Free energy of a sixteen-vertex model on the square lattice

Each edge of the infinite square lattice is empty (0) or carries a bond (1). A vertex has Boltzmann weight 1 with no bond or four bonds; 2 with two bonds at a right angle or three bonds; and is otherwise forbidden. Bound κ = lim Z^(1/N), where Z sums these weights on a rectangle of N vertices, with the outgoing edges free. The free energy per vertex is −kT ln κ.

Bounds are rounded outwards (lower ones down, upper ones up). Gaps and percentages come from the printed numbers.

Let λₙ and μₙ be the growth factors of Z per row on an open strip and on a cylinder, with rows of n vertices. Building Z column by column instead uses a matrix S that is symmetric, because the weights are mirror symmetric. Rayleigh's principle for S, with half of a strip as trial vector, gives κ^(n−m) ≥ λₙ/λₘ for even m < n, and tr Sⁿ gives κⁿ ≤ μₙ for even n (Calkin–Wilf).

Each growth factor is the top eigenvalue of a transfer matrix T, in which a row stands for the n edges that lead to the next. Rows equivalent under spatial symmetry form one class. Entry (i, j) sums the weights of all rows of class j that can follow one of class i. Rows that are forbidden, or that nothing can follow, are left out.

With no vertices a row is one free edge, so λ₀ = 2.
Strip of 1, on 0, 1: T = [1 6; 6 5], so λ₁ = 3 + 2√10 ≈ 9.3246.
Strip of 2, on 00, 01, 11: T = [1 4 20; 2 22 16; 20 32 13] has the characteristic factor x³ − 36x² − 599x + 6570, so λ₂ ≈ 45.928.
Cylinder of 2, joined both ways round, on 00, 01, 11: T = [1 0 12; 0 12 10; 12 20 9] has the characteristic factor x³ − 22x² − 215x + 1820, so μ₂ ≈ 27.420.
Strip of 3, on 000, 001, 010, 011, 101, 111: T = [1 4 0 16 4 64; 2 6 8 70 4 52; 0 16 0 16 64 48; 8 70 8 54 52 40; 4 8 64 104 4 42; 64 104 48 80 42 33] maps (18, 25, 25, 35, 35, 49) to (3954, 5524, 5552, 7764, 7710, 10839), so 3954/18 ≤ λ₃ ≤ 5552/25. Numerically, λ₃ ≈ 221.22.
Cylinder of 3, on 000, 001, 011, 111: T = [1 0 12 32; 0 8 40 24; 4 40 52 18; 32 72 54 13] maps (7, 10, 14, 18) to (751, 1072, 1480, 1934), so 1480/14 ≤ μ₃ ≤ 1934/18. Numerically, μ₃ ≈ 106.58.
Strip of 4, on 0000, 0001, 0010, 0011, 0101, 0110, 0111, 1001, 1011, 1111: T = [1 4 0 16 0 4 48 4 32 208; 2 6 8 22 16 24 228 4 28 168; 0 8 4 32 24 4 40 16 224 160; 8 22 32 214 36 16 174 12 180 132; 0 16 24 36 208 24 180 16 184 128; 4 48 8 32 48 4 32 208 320 128; 24 228 40 174 180 16 142 168 260 104; 4 8 32 24 32 208 336 4 24 136; 16 28 224 180 184 160 260 12 148 106; 208 336 320 264 256 128 208 136 212 85] maps (5, 7, 7, 10, 10, 10, 14, 10, 14, 19) to (5345, 7544, 7580, 10662, 10648, 10692, 14980, 10604, 14930, 20967), so 10604/10 ≤ λ₄ ≤ 20967/19. Numerically, λ₄ ≈ 1075.2.
Cylinder of 4, on 0000, 0001, 0011, 0101, 0111, 1111: T = [1 0 16 0 32 112; 0 8 24 8 132 88; 4 24 124 16 184 72; 0 16 32 112 192 68; 8 132 184 96 216 58; 112 352 288 136 232 49] maps (5, 7, 10, 10, 14, 20) to (2853, 3984, 5604, 5600, 7948, 11492), so 5600/10 ≤ μ₄ ≤ 11492/20. Numerically, μ₄ ≈ 567.08.

Each eigenvalue lies between a Rayleigh quotient and the largest ratio (Tv)ᵢ/vᵢ of a positive vector (Collatz–Wielandt), and what follows uses those enclosures unrounded, or the exact values. The table skips some odd n, takes the best m, and gives the least gap so far in ln κ over the estimated entropy, Δ ≈ 0.964 per vertex.
n | m | κ ≥ | κ ≤ | gap/Δ | time
1 | 0 | 4.6622 | – | – | <0.01 s
2 | 0 | 4.7920 | 5.2365 | 9.2% | <0.01 s
3 | 2 | 4.8167 | – | 8.7% | <0.01 s
4 | 2 | 4.8384 | 4.8800 | 0.89% | <0.01 s
5 | 4 | 4.8426 | – | 0.80% | <0.01 s
6 | 4 | 4.8461 | 4.8513 | 0.11% | <0.01 s
8 | 6 | 4.84746 | 4.84814 | 0.015% | <0.01 s
10 | 8 | 4.847666 | 4.847763 | 0.0021% | <0.01 s
12 | 10 | 4.847700 | 4.847715 | 0.00032% | 0.04 s
14 | 12 | 4.8477058 | 4.8477080 | 4.7×10⁻⁵% | 0.1 s
16 | 14 | 4.84770670 | 4.84770704 | 7.3×10⁻⁶% | 0.8 s

Parity matters here: λ₂/λ₁ = 4.925 exceeds κ and μ₃^(1/3) = 4.741 is below κ. In ln κ, the row n = 4 lies 0.20% of Δ below the best lower bound and 0.69% above the best upper one, whereas the naive λ₄^(1/4) = 5.726 lies 17% above the upper.

Altogether 1.578505747 ≤ ln κ ≤ 1.578505818. Averaging each vertex weight independently, like Pauling, gives κ ≈ 4 × 18/16 = 4.5000, whose logarithm lies 7.7% of Δ below the lower bound.